Quantum Max Cut on a graph with 7 vertices and 11 edges

On 7 qubits, hᵢⱼ = (1 − SWAPᵢⱼ)/2 projects on a singlet. Bound the top eigenvalue λ of Σ hᵢⱼ over the 11 edges 1–2, 1–5, 2–3, 3–4, 3–5, 3–6, 3–7, 4–5, 5–6, 5–7, 6–7.

Bounds are rounded outwards (lower ones down, upper ones up). Percentages come from the printed bounds, and the share of λ that the matching achieves is rounded down.

Any state's score bounds λ from below. A maximum cut, {1,2,4,6,7} | {3,5}, misses 1–2, 3–5, 6–7, and scores 8/2 as a product state. Singlets on the matching 1–5, 3–4, 6–7 leave 1/4 on the other edges, and score 3 + 8/4 = 5.

From above, a star of d edges has Σh ≤ (d+1)/2, so the positive parts of 2⟨h⟩ − 1 form a fractional matching. Its dual, yᵢ + yⱼ ≥ 1 with y = 1/2 on every vertex, gives λ ≤ (11 + 3.5)/2 = 7.25.

Squares of Hermitian operators are nonnegative, and expand by h² = h and {hᵢⱼ, hᵢₖ} = (hᵢⱼ + hᵢₖ − hⱼₖ)/2. Images are under the 4 symmetries generated by (6 7) and (1 2)(3 5).
  (8 − 6h₁₂ − 5h₁₅)² = 64 − 45h₁₂ − 40h₁₅ − 15h₂₅, weight 1, 2 images
  (5 − 2(h₁₅ + h₄₅ + h₅₆ + h₅₇) − h₃₅)² = 25 − 9(h₁₅ + h₄₅ + h₅₆ + h₅₇) − 5h₃₅ − (h₁₃ + h₃₄ + h₃₆ + h₃₇) − 2(h₁₄ + h₁₆ + h₁₇ + h₄₆ + h₄₇ + h₆₇), weight 6, 2 images
  (3 − 2(h₃₄ + h₃₅ + h₄₅))² = 9 − 6(h₃₄ + h₃₅ + h₄₅), weight 6
  (3 − 2(h₃₆ + h₃₇ + h₆₇))² = 9 − 6(h₃₆ + h₃₇ + h₆₇), weight 6, 2 images
The weighted sum is ≥ 0, with constant 2×64 + 2×6×25 + 6×9 + 2×6×9 = 590. Dropping non-edges, each coefficient of −h should reach 96:
  1–2: 2×45 = 90, short by 6
  1–5, 2–3: 40 + 6×9 = 94, short by 2 each
  3–4, 4–5: 6×1 + 6×9 + 6×6 = 96
  3–5: 2×6×5 + 6×6 = 96
  3–6, 3–7, 5–6, 5–7: 6×1 + 6×9 + 6×6 = 96
  6–7: 2×6×2 + 2×6×6 = 96
Since h ≤ 1, λ ≤ (590 + 10)/96 = 6.25.

Diagonalization certifies 5.59629 ≤ λ ≤ 5.59630. Measured from the lower end, the stars are 30% off and these squares 12%. At level k of a hierarchy, a semidefinite program finds the best sum of squares of degree-k polynomials in Paulis or swaps:
  Pauli level 1 (10 moments): λ ≤ 7.2839, 30% off
  swap level 1 (47 moments): λ ≤ 5.7445, 2.6% off
  Pauli level 2 (47 moments): λ ≤ 5.6691, 1.3% off
  swap level 2 (81 moments, 0.4 s): λ ≤ 5.59630, <0.001% off

Uncertified ⟨h⟩ at swap level 1 (in brackets, the top eigenstate), for one edge of each symmetry class: 0.77 (0.96) on 1–2, 0.62 (0.34) on 1–5, 0.57 (0.65) on 3–4, 0.30 (0.04) on 3–5, 0.43 (0.65) on 3–6, 0.59 (0.00) on 6–7. The relaxation puts 4.054 on the 10 pairs within {1…5}, where a total spin ≥ 1/2 allows (5 − 1)(5 + 3)/8 = 4. That constraint alone gives 5.7390, closing 4% of the gap.

Total spin 7/2 scores 0. For each lower total spin S, the top eigenvalue, and its bound from swap level 1 with ⟨hS²⟩ = S(S+1)⟨h⟩ imposed:
  S = 5/2, irrep [6,1], dimension 7 − 1 = 6: x/2 ≈ 3.151, where x² − 9x + 17 = 0; bound 3.152
  S = 3/2, irrep [5,2], dimension 21 − 7 = 14: x/2 ≈ 5.145, where x³ − 18x² + 91x − 120 = 0; bound 5.157
  S = 1/2, irrep [4,3], dimension 35 − 21 = 14: x/2 ≈ 5.596, where x² − 17x + 65 = 0; bound 5.691
Only S = 1/2 has a bound reaching λ.

By the printed squares alone, the matching achieves 5/6.25 ≥ 80.0% of λ.